A conformal image of the disc, of degree 4

The region is the image of |z| < 1 under f = z + z²/2 + z³/4 + z⁴/16. Bound the lowest eigenvalue λ of the continuum −∇² with a hard wall.

Bounds are rounded outwards (lower ones down, upper ones up). Gaps and percentages come from the printed bounds.

Here f′ = 1 + z + 3z²/4 + z³/4. As (1 − z)f′ = 1 − z²/4 − z³/2 − z⁴/4 has a positive real part, f is close-to-convex and so one-to-one (Kaplan). Pulled back to the disc, with z = r exp(iθ), the problem is −∇²ψ = λ|f′|²ψ. The area is π(1 + 1/2 + 3/16 + 1/64) ≤ 1.70313π, so with j = 2.4048255…, Faber–Krahn gives λ ≥ j²/1.70313 ≥ 3.395. The trial state 1 − r² gives λ ≤ 1/(1/6 + 1/24 + 3/320 + 1/1920) ≤ 4.583. The torsion function solves −∇²w₁ = |f′|² term by term:

source | term of w₁ | ∫source×w₁/π
1 | (1 − r²)/4 | 43/240
r² | (1 − r⁴)/16 | 319/5120
9r⁴/16 | (1 − r⁶)/64 | 0.017976
r⁶/16 | (1 − r⁸)/1024 | 0.001219
2r × cos θ | (r − r³)/4 × cos θ | 229/3840
3r³/2 × cos θ | (r − r⁵)/16 × cos θ | 117/5120
3r⁵/8 × cos θ | (r − r⁷)/128 × cos θ | 0.003477
3r²/2 × cos 2θ | (r² − r⁴)/8 × cos 2θ | 3/320
r⁴/2 × cos 2θ | (r² − r⁶)/64 × cos 2θ | 0.001888
r³/2 × cos 3θ | (r³ − r⁵)/32 × cos 3θ | 1/2560

The last column adds up to m₁ ≤ 0.35829. The disc with the same torsional rigidity πm₁ has a lower level (Kohler-Jobin), so λ ≥ j²/√(8m₁) ≥ 3.4158. Iterate −∇²wₙ₊₁ = |f′|²wₙ exactly, with mₙ = ∫|f′|²wₙ/π and m₀ = area/π. Then wₙ has the energy m₂ₙ₋₁/m₂ₙ, an upper bound, and the variance m₂ₙ₋₂/m₂ₙ − (m₂ₙ₋₁/m₂ₙ)². From below, Payne–Rayner's (∫ψ)² ≥ (4π/λ)∫ψ² gives λ²ⁿ⁺¹ ≥ 4/m₂ₙ, and Temple can use λ₂ ≥ 6.79, twice Faber–Krahn's bound (Krahn–Szegő).

n | m₂ₙ₋₁ | m₂ₙ | variance | Payne–Rayner | Temple | upper | Temple's gap/upper | time so far
1 | 0.35828400 | 0.10061194 | 4.25 | 3.4130 | 2.245 | 3.562 | 37% | 1 ms
2 | 0.029148999 | 0.0084881840 | 0.0604 | 3.4249 | 3.416 | 3.435 | 0.55% | 7 ms
3 | 0.0024740774 | 0.00072125738 | 0.00213 | 3.4265 | 3.42959 | 3.43023 | 0.019% | 30 ms

The best mixtures of the first two, three and four iterates put λ in [3.4221, 3.4308], [3.430048, 3.430078] and [3.430074, 3.430075]. Against the last upper bound, Faber–Krahn is 1.0% too low, and Kohler-Jobin 0.42%.